Inner projections for two particles on a sphere, with Rydberg-dressed repulsion

Two spin-½ fermions on the surface of a sphere in ℝ³ have H = −½(∇₁² + ∇₂²) + V, with V = 20/(1 + r⁶) along the chord r, for unit radius. E is the lowest level of symmetry ¹P°, whose states are functions of r times z₁ + z₂.

Bounds are rounded outwards (lower ones down, upper ones up). Gaps come from the printed numbers.

Write the state as f(r) times the free state with orbital momenta 0 and 1. On f, H = 1 + K + V, and means ⟨…⟩ have the weight r(4 − r²) on [0, 2]. Here Krᵏ = ¼k(k + 4) rᵏ − k² rᵏ⁻², so Kr² = −4 + 3r² and Kr³ = −9r + (21/4)r³. Its levels are 0, 3, 8, 15, … ⟨Krᵏ⟩ = 0 and ⟨r⟩ = 16/15 give ⟨r²⟩ = 4/3, ⟨r³⟩ = 64/35, ⟨r⁴⟩ = 8/3, ⟨r⁵⟩ = 256/63, ⟨r⁶⟩ = 32/5, ⟨r⁷⟩ = 1024/99, ⟨r⁸⟩ = 256/15, ⟨r⁹⟩ = 4096/143, ⟨r¹⁰⟩ = 1024/21, ⟨r¹¹⟩ = 16384/195 and ⟨r¹²⟩ = 1024/7.

Schwarz's inequality gives V ≥ |g⟩⟨g|/⟨g²/V⟩ for any g. Choosing g = (K − ε)f makes this weaker repulsion solvable: it lifts as many of K's levels above ε as the quadratic form G = ⟨fg⟩ + ⟨g²/V⟩ has negative directions. Try f = 1, with Kf = 0 and 1/V = (1 + r⁶)/20:
⟨(1 + r⁶)f²⟩ = ⟨1 + r⁶⟩ = 1 + 32/5 = 37/5.
So G = (37/100)ε² − ε, negative from 0 to 2.703. Hence E − 1 ≥ 2.702.

At ε = 3.093, two levels must be lifted:
f = 1 − 0.72r² + 0.18r³
g = −0.213 − 1.62r + 0.06696r² + 0.38826r³
⟨fg⟩ ≈ −0.4204
⟨g²/V⟩ ≈ 0.3728;
f = 1 + 0.68r² − 15r³
g = −5.813 + 135r − 0.06324r² − 32.355r³
⟨fg⟩ ≈ ⟨−5.813 + 135r − 4.01608r² + 146.64r³ − 2025.043r⁴ − 21.0528r⁵ + 485.325r⁶⟩ ≈ −1978.61
⟨g²/V⟩ ≈ ⟨1.689548 − 78.4755r + 911.2868r² + 17.95422r³ − 436.7923r⁴ + 0.204613r⁵ + 54.03185r⁶ − 78.4755r⁷ + 911.2868r⁸ + 17.95422r⁹ − 436.7923r¹⁰ + 0.204613r¹¹ + 52.3423r¹²⟩ ≈ 1978.21.
G ≈ [[−0.0476, −0.00124], [−0.00124, −0.40]] is negative definite, so E − 1 ≥ 3.093. Bazley's projection on 1, 2, 4, 8 and 16 of K's eigenfunctions gives 2.702, 2.878, 3.1243, 3.131168 and 3.131212451.

Building f from the first n of 1, r², r³, …, with Rayleigh–Ritz in the same, encloses E − 1. Gaps are relative to V's shift of this level, about 3.13.
n | lower | upper | gap | time
2 | 2.87 | 3.42 | 18% | 10 ms
3 | 3.093 | 3.137 | 1.4% | 10 ms
4 | 3.117 | 3.136 | 0.61% | 20 ms
6 | 3.1300 | 3.1315 | 0.048% | 30 ms
8 | 3.13108 | 3.13123 | 0.0048% | 40 ms
12 | 3.1312107 | 3.1312126 | 6.1×10⁻⁵% | 80 ms
16 | 3.131212425 | 3.131212468 | 1.4×10⁻⁶% | 0.14 s
So, with Bazley's lower bound, 4.131212451 ≤ E ≤ 4.131212468.